Ground-state conditions that use the Hamiltonian: two C–C π bonds and one C–F σ bond of the molecule FC#CNS with its F–C2 bond stretched to 2.05 Å

The molecule C₂H₂FNS (SMILES FC#CNS, with its heavy atoms numbered from the left), with its F–C2 bond stretched from 1.29 to 2.05 Å. Bond lengths in Å: C2–C3 1.20. We keep 6 electrons in 6 localized RHF/6-31G* orbitals, and freeze the other 40. Filled in the mean field: 1 = σ(F–C2), 2 = π(C2–C3), 3 = π′(C2–C3). Empty: 4 = σ*(F–C2), 5 = π*′(C2–C3), 6 = π*(C2–C3).

H = Σ h_pq E_pq + ½ Σ (pq|rs)(E_pq E_rs − δ_qr E_ps), where E_pq = a_p†a_q + b_p†b_q, and a and b annihilate up and down electrons. Our bounds are for this finite model, defined by these rounded integrals, with h_pq = h_qp, (pq|rs) = (qp|rs) = (rs|pq) and all others zero. Repulsion integrals under 6 were replaced by their mean field. All energies are in millihartree.
h11 = −2350, h22 = −2407, h33 = −2442, h44 = −2276, h55 = −1969, h66 = −2055, h13 = −26, h14 = 270, h15 = −23, h26 = −169, h34 = 11, h35 = −147, h45 = 34, h46 = −5, h56 = 5
(11|11) = 615, (11|22) = 282, (11|33) = 300, (11|44) = 561, (11|55) = 284, (11|66) = 305, (22|22) = 498, (22|33) = 454, (22|44) = 355, (22|55) = 446, (22|66) = 494, (33|33) = 505, (33|44) = 380, (33|55) = 477, (33|66) = 459, (44|44) = 600, (44|55) = 353, (44|66) = 388, (55|55) = 499, (55|66) = 464, (66|66) = 518
(12|12) = 8, (13|13) = 12, (14|14) = 211, (15|15) = 17, (16|16) = 14, (23|23) = 22, (24|24) = 14, (25|25) = 14, (26|26) = 138, (34|34) = 18, (35|35) = 132, (36|36) = 19, (45|45) = 23, (46|46) = 26, (56|56) = 20
(11|13) = 19, (11|14) = 108, (11|15) = −36, (11|26) = 72, (11|34) = −6, (11|35) = 68, (11|45) = −24, (22|13) = −9, (22|14) = −96, (22|15) = 17, (22|26) = −8, (22|35) = −8, (22|45) = 21, (33|14) = −104, (33|15) = 22, (33|26) = 21, (33|35) = 27, (33|45) = 16, (44|13) = 16, (44|14) = −7, (44|15) = −25, (44|26) = 105, (44|35) = 98, (44|45) = −6, (55|13) = −7, (55|14) = −90, (55|15) = 25, (55|26) = −25, (55|35) = −25, (55|45) = 19, (66|14) = −108, (66|15) = 18, (66|45) = 19
(12|16) = 8, (12|24) = −10, (12|46) = −12, (13|26) = 14, (13|34) = −13, (13|35) = 19, (13|45) = −13, (14|15) = −25, (14|26) = −39, (14|35) = −37, (14|45) = −27, (15|26) = −8, (15|34) = −10, (15|45) = −8, (16|24) = −12, (16|36) = 6, (16|46) = −18, (23|56) = 18, (24|46) = 17, (25|36) = 14, (26|35) = 105, (26|45) = −6, (34|45) = 15, (35|45) = −13, (36|46) = −8

We want to raise a lower bound on the energy E of the lowest singlet by using that it is an eigenstate, and not just any state. The variational 2-RDM (two-electron reduced density matrix) lower bound, or bootstrap, is a semidefinite program. Its unknowns are the one- and two-body moments (expectation values), and it minimizes ⟨H⟩ under conditions that the true state meets. The moments that it finds, the minimizer, need not be those of any state. They can be taken real, and averaged over spin rotations. They obey the sum rules ⟨N⟩ = 6, ⟨E_pq N⟩ = 6⟨E_pq⟩ and ⟨S²⟩ = 0, with ⟨b_p†a_q S₊⟩ = 0 since S₊ = Σ a_p†b_p annihilates a singlet. The usual conditions are ⟨O†O⟩ ≥ 0 for every O that removes two electrons (the P condition), adds two (Q) or moves one (G), and each splits into a singlet and a triplet block by the spin of O. We first tried the removal, attachment and spin-flip conditions below on top of P, Q and G, with thresholds just under the exact ones, but together they closed under 1% of the gap. So, to give them more to do, we start with P and Q alone. At each step we try further conditions, going on to larger ones, up to a limit, if none gains much. We shortlist them by their results, and from that list keep the cheapest that gains at least three quarters as much as the best.

For orbital 1, say, α1 = a1†a1, β1 = b1†b1, α1′ = 1 − α1, n1 = E11, m1 = 2 − n1, S1 is its spin, and z1, s1 and d1 project on zero, single and double occupation. A configuration lists the number of electrons in each orbital. The upper bound comes from a trial state, here the lowest singlet eigenvector, at −8855.710. Its main configurations, with their weights rounded down, are 222000 85.0%, 022200 7.5%, 211011 1.7%, 202002 1.4%, 220020 1.3%, 122100 0.66%. Numbers are computed in floating point unless they are called proved. Proved bounds are rounded outwards. Unproved energies and gains can be off by 1 in their last digit, as we round them so that they add up. Working uses the printed numbers, an expectation value given without working uses the unrounded moments, and a 0 may be a small number rounded.

If O takes the state into sectors whose energies are all at least E + Δ, then ⟨O†[H, O]⟩ ≥ Δ⟨O†O⟩. With O a combination of single annihilators (removal) or creators (attachment), this is a matrix condition on the two-body moments, as in the extended Koopmans theorem. For spin flips, O is a combination of the a_p†b_q, and we add the same inequality for O†, which cancels the three-body terms.

We need proved thresholds Δ. The trial state proves E ≤ −8855.709, and P, Q and G prove these bounds on the neighbouring sectors, all rounded outwards.
Removing an electron gives a doublet, at least −8431.593. So removal energies are at least −8431.593 − (−8855.709) ≥ 424.
Adding an electron gives a doublet, at least −8786.667. So attachment energies are at least −8786.667 − (−8855.709) ≥ 69.
Flipping a spin gives a triplet, at least −8780.139. So spin-flip energies are at least −8780.139 − (−8855.709) ≥ 75.

Step 1. P and Q give −9200.842, which leaves a gap of 345.132. We show a few of the moments, rounded, in units of 10⁻³. We mostly pick ones that differ a lot from the trial state's, or that a test below depends on.
moment | meaning | trial state | minimizer
m1 | holes in σ(F–C2) | 184 | 330
m1m3 | holes in σ(F–C2) times holes in π′(C2–C3) | 15 | 704
m2n5 | holes in π(C2–C3) times electrons in π*′(C2–C3) | 27 | 637
n4n5 | electrons in σ*(F–C2) times electrons in π*′(C2–C3) | 19 | 697
E51E43 | electrons from σ(F–C2) to π*′(C2–C3) and from π′(C2–C3) to σ*(F–C2) | 59 | −653
E61E42 | electrons from σ(F–C2) to π*(C2–C3) and from π(C2–C3) to σ*(F–C2) | 72 | −665
E62E53 | electrons from π(C2–C3) to π*(C2–C3) and from π′(C2–C3) to π*′(C2–C3) | −263 | −1428
Against the trial state, the minimizer changes the terms of H that move no electrons by +238.22. Among the others, it saves most on moving two electrons from π(C2–C3) and π′(C2–C3) to π*′(C2–C3) and π*(C2–C3) (−224.79), then two electrons from σ(F–C2) and π′(C2–C3) to σ*(F–C2) and π*′(C2–C3) (−94.50), then two electrons from σ(F–C2) and π(C2–C3) to σ*(F–C2) and π*(C2–C3) (−93.95).
With K = n4 + n5 + n6 electrons excited, ⟨K(K − 1)⟩/⟨K⟩ would be 1 for double excitations alone. It is 1.15 in the trial state and 4.79 in the minimizer, whose excitations come in larger bunches.

The largest Δ at which each condition holds in the trial state is 458 for removal, 107 for attachment and 143 for spin flips, and in the minimizer 468, −33 and 2. That leaves out the eigenvectors of the right-hand side's matrix with eigenvalues under 0.0001.

At each step we search separately for broken removal, attachment and spin-flip inequalities, and reserve up to two numbered tests for them in this step, and up to one in each later step, even if other kinds of test promise more. To find the other numbered tests, we scan thousands of simple inequalities at the minimizer, and pick a few that it breaks, favouring short ones with a large estimated gain.

(1) This tests the energy of flipping a spin in σ(F–C2) and σ*(F–C2), with O = a1†b1 + a4†b4. We write out the commutator's largest terms, with the moments as plain numbers, and add the others last.
⟨[O†, [H, O]]⟩ = ⟨16 E41E62 + 32 E61E42 + (40/3) E41E53 + (80/3) E51E43 + 27 E41E54 − (68/3) E62n4 − (136/3) E42E64 + …⟩ = 16(1.488) + 32(−0.6649) + (40/3)(1.5299) + (80/3)(−0.6532) + 27(0.1354) − (68/3)(−0.1543) − (136/3)(0.0682) + (−3.53) ≈ 6.04
⟨O†O + OO†⟩ = ⟨m1 + n4 − 2 z1 − 2 d4 + (8/3) S1·S4⟩ = 0.2161
With Δ = 75, ⟨[O†, [H, O]]⟩ − Δ⟨O†O + OO†⟩ = 6.04 − 75(0.2161) ≈ −10.17, which is impossible. The trial state gives 11.81. Mixing in 10.17/21.98 ≈ 46% of the trial state would repair it, so alone it can close at most that much of the gap.

(2) This tests the energy of adding an electron to σ(F–C2) and σ*(F–C2), with O = 3 a1† + 2 a4†.
⟨O†[H, O]⟩ = ⟨3112.25 m1n4 − 4802.5 m1 − 1674.5 E41² − 1030.5 m1m3 + 1044 m1n6 − 978 m1m2 + 981.75 m1n5 + …⟩ = 3112.25(0.6264) − 4802.5(0.3297) − 1674.5(−0.5523) − 1030.5(0.7035) + 1044(0.6222) − 978(0.6634) + 981.75(0.6482) + (−1283.49) ≈ −80.35
⟨O†O⟩ = ⟨4 + (9/2) m1 − 2 n4 − 6 E41⟩ = 5.5496
With Δ = 69, ⟨O†[H, O]⟩ − Δ⟨O†O⟩ = −80.35 − 69(5.5496) ≈ −463.27, which is impossible. The trial state gives 464.06. So alone it can close at most 463.27/927.33 ≈ 50% of the gap.

Erdahl's T1 condition is ⟨O†O + OO†⟩ ≥ 0 for any sum O of products of three annihilators. The three-body terms cancel.
(3) This tests the amplitude for moving two electrons from π(C2–C3) and π′(C2–C3) to π*′(C2–C3) and π*(C2–C3) with the T1 operators u = a2a5b6, v = b2a5a6 and w = a2b2a3, writing (u,v) for ⟨u†v + vu†⟩.
(u,u) = ⟨α2α5β6 + α2′α5′β6′⟩ = ⟨α2′ − α2′α5 − α2′β6 + α5β6⟩ = 159 − 159 − 158 + 149 = −9, which is already impossible
(v,v) = ⟨β2α5α6 + β2′α5′α6′⟩ = ⟨β2′ − β2′α5 − β2′α6 + α5α6⟩ = 159 − 159 − 158 + 159 = 1
(w,w) = ⟨α2β2α3 + α2′β2′α3′⟩ = ⟨1 − α2′ − β2′ − α3′ + α2′β2′ + α2′α3′ + β2′α3′⟩ = 1000 − 159 − 159 − 168 + 147 + 158 + 148 = 967
(u,v) = ⟨−a2†b6†b2a6⟩ = −1
(u,w) = ⟨−a5†b6†b2a3⟩ = 350
(v,w) = ⟨−a5†a6†a3a2⟩ = −364
For O = 2u − 2v − w, (O,O) = 4(−9) + 4(1) + 967 − 8(−1) − 4(350) + 4(−364) = −1913, which is impossible. The trial state gives 564. So alone it can close at most 1913/2477 ≈ 77% of the gap.

Braces limit O to some orbitals.
A condition's cost is its number of Lagrange multipliers: one for an equation or inequality, and r(r + 1)/2 for each spin block with r rows, which makes 2034 for P, Q and G. Its least eigenvalue is that of its matrix at the current minimizer, in the moments' units, with a row for each distinct product of operators. Its gain is the rise in the bound when we add it and solve again.
To search for good orbitals for a type of condition, we estimate the gains of many choices, solve with up to three of the most promising, and list the best. Other candidates may just take the orbitals of a numbered test. In all we solve with 12 conditions, and list 10.
condition | cost | least eigenvalue | gain
(2) alone | 1 | – | 30.593
(1) alone | 1 | – | 1.074
(3) alone | 1 | – | 66.688
(3) with any coefficients | 6 | −218 | 67.878
removal energies ≥ 424 | 21 | – | 0.000
attachment energies ≥ 69 | 21 | – | 47.796
T1 on {2,5,6} | 37 | −136 | 33.536
spin-flip energies ≥ 75 | 666 | – | 3.039
triplet G | 666 | −45 | 3.390
singlet G | 666 | −1354 | 327.893
We keep singlet G, and the gap falls to 17.239.

Step 2.
moment | meaning | trial state | minimizer
d6 | π*(C2–C3) doubly occupied | 18 | 29
m1m2 | holes in σ(F–C2) times holes in π(C2–C3) | 15 | 133
m2n4 | holes in π(C2–C3) times electrons in σ*(F–C2) | 15 | 132
E62² | a pair from π(C2–C3) to π*(C2–C3) | −254 | −326
E52E63 | electrons from π(C2–C3) to π*′(C2–C3) and from π′(C2–C3) to π*(C2–C3) | 46 | −47
⟨K(K − 1)⟩/⟨K⟩ is 2.65, against 1.15 in the trial state.

(4) This tests the energy of flipping a spin in σ(F–C2), π(C2–C3) and π′(C2–C3), with O = 3 a1†b1 + 2 a2†b2 + 2 a3†b3.
⟨[O†, [H, O]]⟩ = ⟨−(1456/3) E62E53 − 1120 E62E35 − 204 E61E42 − 206 E51E43 − 560 E32E65 + 5064 S1·S4 + 972 E41m1 + …⟩ = −(1456/3)(−0.273) − 1120(0.088) − 204(0.2934) − 206(0.2627) − 560(−0.0694) + 5064(−0.0073) + 972(0.0378) + (−15.07) ≈ −56.47
⟨O†O + OO†⟩ = ⟨9 m1 + 4 m2 + 4 m3 − 18 z1 − 8 z2 − 8 z3 + 16 S1·S2 + 16 S1·S3 + (32/3) S2·S3⟩ = −0.0175
With Δ = 75, ⟨[O†, [H, O]]⟩ − Δ⟨O†O + OO†⟩ = −56.47 − 75(−0.0175) ≈ −55.16, which is impossible. The trial state gives 82.04. So alone it can close at most 55.16/137.2 ≈ 40% of the gap.

(5) The spin of π*(C2–C3) can't pair fully with π(C2–C3) and π*′(C2–C3) at once. They have spin j ≤ 1, and its product with a spin ½ is at least −(j + 1)/2. So S6·(S2 + S5) ≥ −s6.
⟨s6 + S2·S6 + S5·S6⟩ = 18 + (−14) + (−12) = −8, which is impossible. The trial state gives 5.4. So alone it can close at most 8/13.4 ≈ 60% of the gap.

The stability condition is ⟨[O†, [H, O]]⟩ ≥ 0 for every combination O of the E_pq, which keeps N and S and so can't lower the energy.
We solve with 10 conditions, and list 8.
condition | cost | least eigenvalue | gain
(5) alone | 1 | – | 0.316
(4) alone | 1 | – | 0.709
removal energies ≥ 424 | 21 | – | 0.000
attachment energies ≥ 69 | 21 | – | 0.000
T1 on {1,4,5} | 37 | −20 | 1.317
stability condition | 666 | – | 0.000
spin-flip energies ≥ 75 | 666 | – | 1.281
triplet G | 666 | −84 | 8.581
The last addition has cut the gain of attachment energies ≥ 69 from 47.796 to 0.000. We keep triplet G, and the gap falls to 8.658.

Step 3. The unit is now 10⁻⁴.
moment | meaning | trial state | minimizer
m1n6 | holes in σ(F–C2) times electrons in π*(C2–C3) | 154 | 437
m2n6 | holes in π(C2–C3) times electrons in π*(C2–C3) | 935 | 1145
m3n6 | holes in π′(C2–C3) times electrons in π*(C2–C3) | 273 | 414
n4n6 | electrons in σ*(F–C2) times electrons in π*(C2–C3) | 150 | 421
E62E53 | electrons from π(C2–C3) to π*(C2–C3) and from π′(C2–C3) to π*′(C2–C3) | −2631 | −2943
⟨K(K − 1)⟩/⟨K⟩ is 1.44, against 1.15 in the trial state.

(6) X = α2′ + α3′ − α6 takes integer values, so X(X − 1) ≥ 0.
⟨½X(X − 1)⟩ = ⟨α6 + α2′α3′ − α2′α6 − α3′α6⟩ = 345 + 47 − 334 − 82 = −24, which is impossible. The trial state gives 12.3. So alone it can close at most 24/36.3 ≈ 66% of the gap.

T2 is like T1, but for products of a creator followed by two annihilators. T2′ extends T2 by letting each of its two squares add its own single annihilators, on any of the same orbitals, to O. Three sets in braces give the orbitals for each of O's three factors. We can ask that a few orbitals have a positive reduced density matrix, with only the electron numbers and spins that the other orbitals can complete. Its higher moments are new unknowns, shared with any other condition on those orbitals. A density matrix has a row for each allowed state. Higher moments are chosen to make the least eigenvalue as large as possible, even where kept conditions share them.
We solve with 22 conditions, and list 11.
condition | cost | least eigenvalue | gain
(6) alone | 1 | – | 0.162
T1 on {2,6} | 3 | −22 | 0.071
removal energies ≥ 424 | 21 | – | 0.000
attachment energies ≥ 69 | 21 | – | 0.000
T1 on {1,4,5} | 37 | −44 | 0.283
density matrix of {2,5,6} | 105 | −3.5 | 0.540
T2′ on {2,6}†{1,4}{1,4} | 139 | −42 | 0.356
T1 on {1,3,4,5} | 220 | −78 | 1.687
T2 on {2,6}†{1,4}{1,3,4,5} | 355 | −97 | 1.710
T1 on {1,4}{4,5,6}{1,2,3,4} | 606 | −73 | 2.184
spin-flip energies ≥ 75 | 666 | – | 0.000
We keep T1 on {1,3,4,5}, and the gap falls to 6.971.

Step 4.
moment | meaning | trial state | minimizer
m1n6 | holes in σ(F–C2) times electrons in π*(C2–C3) | 154 | 398
m2n4 | holes in π(C2–C3) times electrons in σ*(F–C2) | 153 | 432
m2n6 | holes in π(C2–C3) times electrons in π*(C2–C3) | 935 | 1166
n4n6 | electrons in σ*(F–C2) times electrons in π*(C2–C3) | 150 | 406
E62E53 | electrons from π(C2–C3) to π*(C2–C3) and from π′(C2–C3) to π*′(C2–C3) | −2631 | −2896
Against the trial state, the minimizer changes the terms of H that move no electrons by +10.72. Among the others, it saves most on moving two electrons from π(C2–C3) and π′(C2–C3) to π*′(C2–C3) and π*(C2–C3) (−5.20), then a pair from π(C2–C3) to π*(C2–C3) (−3.02), then two electrons from σ(F–C2) and π(C2–C3) to σ*(F–C2) and π*(C2–C3) (−2.51).
⟨K(K − 1)⟩/⟨K⟩ is 1.40, against 1.15 in the trial state.

(7) This tests the amplitude for moving two electrons from π(C2–C3) and σ*(F–C2) to σ(F–C2) and π*(C2–C3) with the T1 operators u = b1a2a6, v = a1a2b6, w = a1b2a6 and x = a2b2a4.
(u,u) = ⟨β1α2α6 + β1′α2′α6′⟩ = ⟨α6 + β1′α2′ − β1′α6 − α2′α6⟩ = 347 + 110 − 114 − 337 = 6
(v,v) = ⟨α1α2β6 + α1′α2′β6′⟩ = ⟨β6 + α1′α2′ − α1′β6 − α2′β6⟩ = 347 + 90 − 114 − 246 = 77
(w,w) = ⟨α1β2α6 + α1′β2′α6′⟩ = ⟨α6 + α1′β2′ − α1′α6 − β2′α6⟩ = 347 + 110 − 86 − 246 = 125
(x,x) = ⟨α2β2α4 + α2′β2′α4′⟩ = ⟨α4 + α2′β2′ − α2′α4 − β2′α4⟩ = 958 + 242 − 104 − 112 = 984
(u,v) = ⟨−a1†b6†b1a6⟩ = 28
(u,w) = ⟨−a1†b2†b1a2⟩ = −20
(u,x) = ⟨−a6†b1†b2a4⟩ = −217
(v,w) = ⟨−a2†b6†b2a6⟩ = −90
(v,x) = ⟨a1†b6†b2a4⟩ = 5
(w,x) = ⟨a1†a6†a4a2⟩ = 212
For O = 7u − 4v − 3w + 2x, (O,O) = 49(6) + 16(77) + 9(125) + 4(984) − 56(28) − 42(−20) + 28(−217) + 24(−90) − 16(5) − 12(212) = −5001, which is impossible. The trial state gives 1610. So alone it can close at most 5001/6611 ≈ 76% of the gap.

We solve with 17 conditions, and list 10.
condition | cost | least eigenvalue | gain
(7) alone | 1 | – | 0.870
(7) with any coefficients | 10 | −65 | 0.902
attachment energies ≥ 69 | 21 | – | 0.000
removal energies ≥ 424 | 21 | – | 0.000
T1 on {2,5,6} | 37 | −23 | 0.072
T1 on {1,4}{4,5,6}{1,2,3,4} | 606 | −71 | 1.524
spin-flip energies ≥ 75 | 666 | – | 0.000
density matrix of {1,2,4,6} | 860 | −3.8 | 2.577
T1 on {1,2,4,5,6} | 875 | −93 | 2.417
T2′ on {1,2,4,6}†{2,6}{1,2,4} | 1588 | −156 | 2.052
We keep the density matrix of {1,2,4,6}, and the gap falls to 4.394.

Step 5.
moment | meaning | trial state | minimizer
m2 | holes in π(C2–C3) | 598 | 694
m2n6 | holes in π(C2–C3) times electrons in π*(C2–C3) | 935 | 1055
m3n4 | holes in π′(C2–C3) times electrons in σ*(F–C2) | 163 | 314
m3n5 | holes in π′(C2–C3) times electrons in π*′(C2–C3) | 918 | 1051
E62E53 | electrons from π(C2–C3) to π*(C2–C3) and from π′(C2–C3) to π*′(C2–C3) | −2631 | −2837

(8) This tests the amplitude for moving two electrons from π′(C2–C3) and π*′(C2–C3) to π(C2–C3) and π*(C2–C3) with the T1 operators u = a1a2a6 and v = a1a3a5.
(u,u) = ⟨α1α2α6 + α1′α2′α6′⟩ = ⟨α6 + α1′α2′ − α1′α6 − α2′α6⟩ = 335 + 19 − 40 − 309 = 5
(v,v) = ⟨α1α3α5 + α1′α3′α5′⟩ = ⟨α5 + α1′α3′ − α1′α5 − α3′α5⟩ = 349 + 53 − 75 − 311 = 16
(u,v) = ⟨a2†a6†a5a3⟩ = −20
For O = u + v, (O,O) = 5 + 16 + 2(−20) = −19, which is impossible. The trial state gives 1.9.

Three-positivity is ⟨O†O⟩ ≥ 0 for every O with terms of degree one and three, with the three-body moments as new unknowns.
We solve with 14 conditions, and list 11.
condition | cost | least eigenvalue | gain
(8) alone | 1 | – | 0.130
removal energies ≥ 424 | 21 | – | 0.000
attachment energies ≥ 69 | 21 | – | 0.000
T1 on {1}{2,3}{5,6} | 46 | −9.4 | 0.146
spin-flip energies ≥ 75 | 666 | – | 0.000
T1 on {2,3,4,5,6} | 875 | −38 | 0.689
T1 on {1,2,4,5,6} | 875 | −19 | 0.192
three-positivity on {2,5,6} | 1094 | −7.7 | 0.034
density matrices of {1,3,4,5} and {2,3,5,6} | 1720 | −1.2 | 1.927
all of T1 | 2695 | −52 | 1.739
T2′ on {1,2,3,4,5,6}†{5,6}{2,3,5,6} | 4035 | −53 | 0.583
We keep the density matrices of {1,3,4,5} and {2,3,5,6}, and the gap falls to 2.467.

How much does the threshold matter? The least attachment energy, from the sectors' lowest eigenvalues, is 77.1. We impose the attachment condition with several thresholds, valid or not.
Δ | bound at the start | with our other additions
19 | −9188.394 | −8858.177
69 | −9153.046 | −8858.177
111 | −9120.849 | −8858.143
126 | −9109.296 | −8856.580
206 | −9043.709 | −8800.802
From Δ = 206 on, a result lies above the trial state's −8855.710. So a threshold that is only guessed can give a false bound.

Our five additions cost 4132. Leaving out each addition in turn would lose 15.890, 0.123, 0.000, 2.285 and 1.927. So T1 on {1,3,4,5} could now be dropped. For comparison, P, Q and G leave 8.658 alone, or 0.688 with all of T2′.

For the conditions that we kept, the Lagrange multipliers write H as a constant plus terms with nonnegative expectation values (a sum-of-squares certificate, too long to print). Rounding them and the trial state, checking in exact arithmetic and rounding the result outwards proves −8858.177 ≤ E ≤ −8855.709.
Evaluating the certificate in the trial state shows where the remaining gap is, rounded so as to add up: 0.231 in P, 0.153 in Q, 1.340 in singlet G, 0.140 in triplet G, 0.178 in the density matrix of {1,2,4,6} and 0.425 in the density matrices of {1,3,4,5} and {2,3,5,6}. The other condition has under 0.001.